Two-dimensional H₂⁺ at a bond length of 2.5, odd in x: finding a lower bound with a short, complete proof

An electron moves in the xz plane around two fixed nuclei on the z axis: A, of charge 1, at z = −1.25, and B, of charge 1, at z = 1.25. Its distances are a from A and b from B. E is the lowest level that is odd in x. In atomic units, without the constant Coulomb energy between A and B,
  H = −∇²/2 + V, with V = −1/a − 1/b.
A large variational calculation gives E ≈ −0.607479 (computed), and the continuum for this symmetry starts at 0. The task is to prove a lower bound without a basis set.

The configurations are |a − b| ≤ 2.5 ≤ a + b. Let c = (a² + b² − 6.25)/(2ab), the cosine of the angle between the directions to A and B. The lowest state is unique and has no nodes beyond those that its symmetry forces, so it is χ times a function of a and b that is symmetric in a and b, where χ = x. As ∇²χ = 0, ∇²(χf) = χΔf, where Δf = ∇²f + 2∇χ·∇f/χ. Then
  |∇a|² = 1, |∇b|² = 1, ∇a·∇b = c, Δa = 3/a, Δb = 3/b.

The local energy of φ = χ exp(−S) is
  W = Hφ/φ = V + ΔS/2 − |∇S|²/2.
For any state ψ of this form, integration by parts gives ⟨ψ|H − W|ψ⟩ = ∫|∇ψ − ψ∇φ/φ|²/2 ≥ 0, so E ≥ inf W (Barta's inequality). Here S must be finite inside the region. It may have cusps, but no kink across a line, which would add a delta function to W. To be checked by hand, the proof must be short, so allow at most 20 terms in the numerator of W minus a constant, as one fraction in a and b. Limits are for ε → 0⁺. Proved bounds are rounded outwards.

A beam search adds simple terms to S one at a time, within that limit, with constants sized from the variational calculation. At each step it keeps up to three forms of S, judged by their gap to the computed E and the length of the numerator, and in all it tries about 7. The steps below retrace the winning form, and show in hindsight that all but the last fall short of the final bound. Each new term is compared with others that are picked afterwards, from those that do clearly worse, or from the best few of those that are too long for the search.

Start with S = α(a + b), for which
  W = (3α − 2)/(2a) + (3α − 2)/(2b) − α² − α²c.
A search over simple configurations finds one that bounds inf W from above.
  At a = 3.5, b = 1 (on the axis, on the side of B), W is W₁ = −2α² + 27α/14 − 9/7.
So inf W ≤ W₁ = −1287/1568 − (56α − 27)²/1568. Whatever the coefficients, that is at most −0.82.

Some candidates for a term βf, with all the coefficients optimized (computed):
  f | terms in the numerator | best β | inf W
  ln(3 + (a − b)²) | 28 | −0.26 | −0.679
  (a − b)⁶ | 42 | −0.00045 | −0.719
  ab/(a + b) | 20 | 0.70 | −0.683
  ab | 12 | no gain (meaning under about 1% of what is left to gain)
  ln(3 + a + b) | 15 | no gain
The winning form has f = ab/(a + b), for which Δf = −(25ab − 6a⁴ − 6a³b − 6ab³ − 6b⁴)/(2ab(a + b)³), so that S = α(a + b) + βab/(a + b).
The optimum has α ≈ 0.324 and β ≈ 0.697. To leave room to round the coefficients, aim for E ≥ −0.69.

Round the coefficients to fractions one at a time, optimizing the rest again. Repeat with larger denominators, and keep the shortest proof found. With S = 13(a + b)/40 + 7ab/(10(a + b)),
  ∂S/∂a = 13/40 + 7b/(10(a + b)) − 7ab/(10(a + b)²) = (13a² + 26ab + 41b²)/(40(a + b)²)
  ∂S/∂b = 13/40 + 7a/(10(a + b)) − 7ab/(10(a + b)²) = (41a² + 26ab + 13b²)/(40(a + b)²)
  ΔS = −(350ab − 123a⁴ − 240a³b − 234a²b² − 240ab³ − 123b⁴)/(40ab(a + b)³)
Multiply W + 0.69 by D = 12800ab(a + b)⁴, which is positive, one part at a time:
  D(V + 0.69) = −12800a⁵ − 64000a⁴b − 128000a³b² − 128000a²b³ − 64000ab⁴ − 12800b⁵ + 8832a⁵b + 35328a⁴b² + 52992a³b³ + 35328a²b⁴ + 8832ab⁵
  DΔS/2 = −56000a²b − 56000ab² + 19680a⁵ + 58080a⁴b + 75840a³b² + 75840a²b³ + 58080ab⁴ + 19680b⁵
  D|∇S|²/2 = 4ab(13a² + 26ab + 41b²)² + (13a² + 26ab + 41b²)(41a² + 26ab + 13b²)(−25 + 4a² + 4b²) + 4ab(41a² + 26ab + 13b²)²
    = −13325a⁴ − 35100a³b − 63150a²b² − 35100ab³ − 13325b⁴ + 2132a⁶ + 13016a⁵b + 23468a⁴b² + 25168a³b³ + 23468a²b⁴ + 13016ab⁵ + 2132b⁶
  N = D(W + 0.69) = −56000a²b − 56000ab² + 13325a⁴ + 35100a³b + 63150a²b² + 35100ab³ + 13325b⁴ + 6880a⁵ − 5920a⁴b − 52160a³b² − 52160a²b³ − 5920ab⁴ + 6880b⁵ − 2132a⁶ − 4184a⁵b + 11860a⁴b² + 27824a³b³ + 11860a²b⁴ − 4184ab⁵ − 2132b⁶
Using the symmetry, put a = 5/4 + 5v/4 + w/2 and b = 5/4 − 5v/4 + w/2, with 0 ≤ v ≤ 1 and w ≥ 0. Then
  N = 7812.5 + 93750w + 472656.25v² + 126250w² + 34375v²w + 76000w³ + 191406.25v⁴ − 294375v²w² + 27000w⁴ + 114843.75v⁴w − 145000v²w³ + 5920w⁵ + 22968.75v⁴w² − 20800v²w⁴ + 608w⁶
Rounding each coefficient down gives N ≥ 2Q, where
  Q = 3905 + 46850w + 236000v² + 63000w² + 17150v²w + 38000w³ + 95500v⁴ − 147500v²w² + 13500w⁴ + 57000v⁴w − 72500v²w³ + 2960w⁵ + 11450v⁴w² − 10400v²w⁴ + 304w⁶
    Its terms come closest to cancelling near v² = 1, w = 2.6, so try simple squares, including some that are small there, and choose among them by linear programming:
    = 2(375w + 881v²)(7 − w²)² + 2(2493 + 1000w + 152w²)(w² − 6v²)² + 2(1 − v²)(41998v² + 31500w² + 7500v²w + 24250w³ + 4257w⁴) + 3905 + 10100w + 65666v² + 2150v²w + 210w⁵ + 506v⁴w²
In the final forms, every term is a product of squares and of factors that are nonnegative in the allowed ranges, so W ≥ −0.69 everywhere, and E ≥ −0.69.